Bosons with frustrated hopping on the triangular tube at filling 1/4

Each site of the infinite triangular tube (three legs, joined by a triangle of rungs at every step) holds any number of bosons, n = b†b. A site has 2 leg bonds and 2 rung bonds.
H = Σ_leg K_ij + Σ_rung K_ij + Σ u_i, with K_ij = b_i†b_j + h.c. and u = 5n(n − 1).
Bound e, the lowest energy per site at mean density ⟨n⟩ = 1/4.

Bounds and percentage ranges are rounded outwards (lower ends down, upper ends up). Gaps and other percentages come from the printed numbers.

Anderson's bound writes H as a sum of overlapping cluster Hamiltonians h, each at least its lowest level. A chemical potential handles the density: replacing u by v = u + 4n shifts e by 1. Each h conserves N = Σ n, so small N can be diagonalized (levels at or near the minimum are rounded down, to certified floors). For the tail of large N, h is bounded by a sum of one-site floors, since ±K_ij ≤ n_i + n_j.
A leg bond has h = K₁₂ + ¼(v₁ + v₂). On |0, 2⟩, |1, 1⟩, |2, 0⟩ it is [9/2, √2, 0; √2, 2, √2; 0, √2, 9/2]. For N = 0…2 the lowest levels are 0, −0.0001, 0.892. For whole n the floor is 1.25n² − 1.25n ≥ 0 on each end, so h ≥ 0 for all N.
A rung bond has the same h as a leg bond.
So e ≥ −1 − 0.0001 − 0.0001 ≥ −1.001.

For the star of bonds around a site, let h be 0.5u + 1.68n at the centre, plus the mean of 0.25u + 0.66n + K over its 2 leg neighbours, plus the mean of 0.25u + 0.66n + K over its 2 rung neighbours. For N = 0…5 the lowest levels are 0, −0.2015, −0.2016, −0.031, 0.329, 1.008. For whole n the floor is 2.5n² − 2.82n ≥ n − 1.32 on the centre, 0.625n² − 0.795n ≥ n − 1.17 on each of 2 tips and 0.625n² − 0.795n ≥ n − 1.17 on each of 2 tips, so h ≥ N − 6, which is at least 0 from N = 6 on. The stars add up to H with u replaced by u + 3n, so e ≥ −0.75 − 0.2016 ≥ −0.952.

Trial states bound e from above. The best Gutzwiller product of one-site states that was found has probabilities P(0), P(1), … ≈ 0.755, 0.241, 0.004, <0.001, … with |⟨b⟩| = 0.47; its phases are optimized over a 6-site cell. From its unrounded amplitudes, on-site energy 0.04615 and hopping −0.67306 give e ≤ −0.626. Products of clusters of 2 sites, holding 1/2 of the leg bonds, give −0.633. Matrix-product states of bond dimension 2, 4, 8 and 12 give −0.626, −0.646, −0.655 and −0.657.

In the table, a cluster's bonds first have equal weights within a class, each with its share of its ends. Then each u, n and bond gets its own weight. The chemical potential is optimized for every entry. Sectors up to the listed N (lower for a row's smaller clusters) are certified one by one. A star's rim is the bonds among its tips. Gaps from the reweighted bounds to −0.657 are relative to T = 0.688, the size of the hopping energy in the matrix-product state.
clusters | sites | N ≤ | states in the largest sector | e ≥ (equal) | e ≥ (reweighted) | gap | seconds
bonds | 2, 2 | 24 | 25 | −1.001 | −1.001 | 50% | 0.3
pairs of adjacent bonds of one class | 3, 3 | 4 | 15 | −1.001 | −1.001 | 50% | 0.08
triangles + leg bonds | 3, 2 | 4 | 15 | −1.001 | −0.751 | 14% | 0.05
4-rings | 4 | 5 | 56 | −1.001 | −1.001 | 50% | 0.03
stars | 5 | 6 | 210 | −0.957 | −0.952 | 43% | 0.2
stars with their rims | 5 | 7 | 330 | −0.801 | −0.726 | 10% | 0.8
sections 2 sites long | 6 | 7 | 792 | −0.703 | −0.703 | 6.7% | 0.4

At the optimum the 6-site cluster has N = 1 and 2 with weights 0.50 and 0.50, and P(n) ≈ 0.752, 0.247, 0.001, <0.001, …, against 0.753, 0.244, 0.003, <0.001, … in the matrix-product state. Thus −0.703 ≤ e ≤ −0.657, and the Gutzwiller bound is too high by 4.5% to 12% of T.

With the hopping scaled by s, using reweighted sections 2 sites long:
s | e ≥ | Gutzwiller e ≤ | its largest |⟨b⟩|
1/4 | −0.173 | −0.145 | 0.45
1/2 | −0.348 | −0.299 | 0.46
3/4 | −0.524 | −0.460 | 0.47
5/4 | −0.883 | −0.796 | 0.48
3/2 | −1.064 | −0.969 | 0.48
2 | −1.428 | −1.322 | 0.49
As e is concave in s, the true hopping energy at s = 1 is at least (−1.428 + 0.657)/1 = −0.771 and at most (−0.657 + 0.173)/0.75 < −0.645.